A four-state model of the kinetic energy of NH₂CHCHCHCHCHCHNH₂, bounded by hand

C₆H₁₀N₂ is the planar all-trans zigzag NH₂–CH–CH–CH–CH–CH–CH–NH₂, numbered 1 to 8 in that order. Its chain bonds lie in the yz plane at ±30° to +y, with the even atoms towards +z, and all its angles are 120°. Its bonds, and their symmetric copies, are N1–C2 = 1.38, C2–C3 = 1.37, C3–C4 = 1.45, C4–C5 = 1.37, N–H = 1.01 and C–H = 1.09 Å. Take the Coulomb Hamiltonian Ĥ of 10 π electrons (50 more are frozen) in 8 orbitals: π₁² π₂² π₃² π₄² π₅² of Hartree–Fock (RHF) in cc-pVDZ, and the 3 virtual π combinations closest to the STO-3G space. A is the kinetic energy, ½Σp² over the 10 active electrons (in Eh).

Keep only the RHF determinant Φ and the normalized parts π₅² → π₆² of ĤΦ, π₄ → π₆ of AΦ and π₄ π₅ → π₆ π₇ of ĤΦ. In that order, rounding defines a finite model. With rows separated by semicolons, the energy above Φ's, in 0.01 Eh, is
H = [0, 6, 0, 7; 6, 49, −5, −14; 0, −5, 38, 2; 7, −14, 2, 84],
and A = 12.323 + 0.1B, with
B = [0, 0, 3, 0; 0, 14, 0, 0; 3, 0, 8, 1; 0, 0, 1, 17].
Enclose ⟨B⟩ in the lowest eigenvector ψ of H, whose eigenvalue is E₀. Bounds are rounded outwards.

The bounds on s² and 2sΔ, and the second proof's energy U, are rounded up before they are used. Widths and the percentage come from the printed numbers.

Without its first row and column, H has Gershgorin discs that start at 49 − 5 − 14 = 30, 38 − 5 − 2 = 31 and 84 − 14 − 2 = 68. By interlacing, its second eigenvalue is at least β = 30. The discs of B give −3 ≤ B ≤ 18. A trial vector with mean energy U and variance σ² is within an angle of ψ whose sine s obeys s² ≤ σ²/(σ² + (β − U)²). If B has mean b and variance Δ² in it, splitting ψ along and across it gives b − 2sΔ − s²(b + 3) ≤ ⟨B⟩ ≤ b + 2sΔ + s²(18 − b).

Φ itself has U = b = 0, σ² = 6² + 7² = 85 and Δ² = 3² = 9. So s² ≤ 85/(85 + 30²) ≈ 0.0863, 2sΔ ≤ 1.77, and ⟨B⟩ lies in [−2.1, 3.4].

First-order perturbation theory gives (1, −6/49, 0/38, −7/84), and 20 times that rounds to v = (20, −2, 0, −2). Then v·v = 408, Hv = (−26, 50, 6, 0) and Bv = (0, −28, 58, −34), so U = −620/408 ≈ −1.51961, σ² = 3212/408 − U² ≈ 5.5633, b = 124/408 ≈ 0.304 and Δ² = 5304/408 − b² ≈ 12.91. So s² ≤ 5.5633/(5.5633 + 31.52²) ≈ 0.00557, 2sΔ ≤ 0.537, and ⟨B⟩ lies in [−0.3, 1.0].

Correcting each entry but the first by its residual over H_ii − U gives (20, −2 − 47/50.5, −6/39.5, −2 + 3/85.5), and 5 times that rounds to v = (100, −15, −1, −10). Then v·v = 10326, Hv = (−160, 10, 17, 68) and Bv = (−3, −210, 282, −171), so U = −16847/10326 ≈ −1.631513, σ² = 30613/10326 − U² ≈ 0.30282, b = 4278/10326 ≈ 0.414 and Δ² = 152874/10326 − b² ≈ 14.63. So s² ≤ 0.30282/(0.30282 + 31.632²) ≈ 0.000303, 2sΔ ≤ 0.134, and ⟨B⟩ lies in [0.27, 0.56].

A second proof needs no gap. If H + λB − L is positive, its mean in ψ gives λ⟨B⟩ ≥ L − E₀ ≥ L − U, with U = −1.6315 from the last v. Each L is just under the lowest eigenvalue of H + λB, found numerically, at the best of 12 round λ of each sign. For λ = 0.1 and L = −1.5971 that matrix is [1.5971, 6, 0.3, 7; 6, 51.9971, −5, −14; 0.3, −5, 40.3971, 2.1; 7, −14, 2.1, 87.2971]. Eliminating from the last row up, exactly but shown rounded, leaves [1.0358, 7.1226, 0.13161; 7.1226, 49.75189, −4.66322; 0.13161, −4.66322, 40.34658], then [1.03537, 7.13781; 7.13781, 49.21292], and finally 1.03537 − 7.13781²/49.21292 ≈ 0.0001. All pivots are positive, so ⟨B⟩ ≥ (−1.5971 + 1.6315)/0.1 = 0.344.

For λ = −0.1 and L = −1.6794 that matrix is [1.6794, 6, −0.3, 7; 6, 49.2794, −5, −14; −0.3, −5, 38.8794, 1.9; 7, −14, 1.9, 83.9794]. Eliminating from the last row up, exactly but shown rounded, leaves [1.09592, 7.16695, −0.45837; 7.16695, 46.94549, −4.68326; −0.45837, −4.68326, 38.83641], then [1.09051, 7.11168; 7.11168, 46.38074], and finally 1.09051 − 7.11168²/46.38074 ≈ 6×10⁻⁵. All pivots are positive, so ⟨B⟩ ≤ (−1.6794 + 1.6315)/(−0.1) = 0.479.

The second proof's interval is 2.1 times narrower than the first proof's best. Together they put ⟨B⟩ in [0.344, 0.479], and this model's ⟨A⟩ in [12.3574, 12.3709] Eh. Diagonalization (uncertified) gives E₀ = −1.6351, a second eigenvalue of 36.0 against β = 30, and ⟨B⟩ = 0.411, of whose size the width is 33%. With all ¹Ag states of these orbitals, ⟨A⟩ would be 12.55; the bounds cover neither the truncation nor the rounding.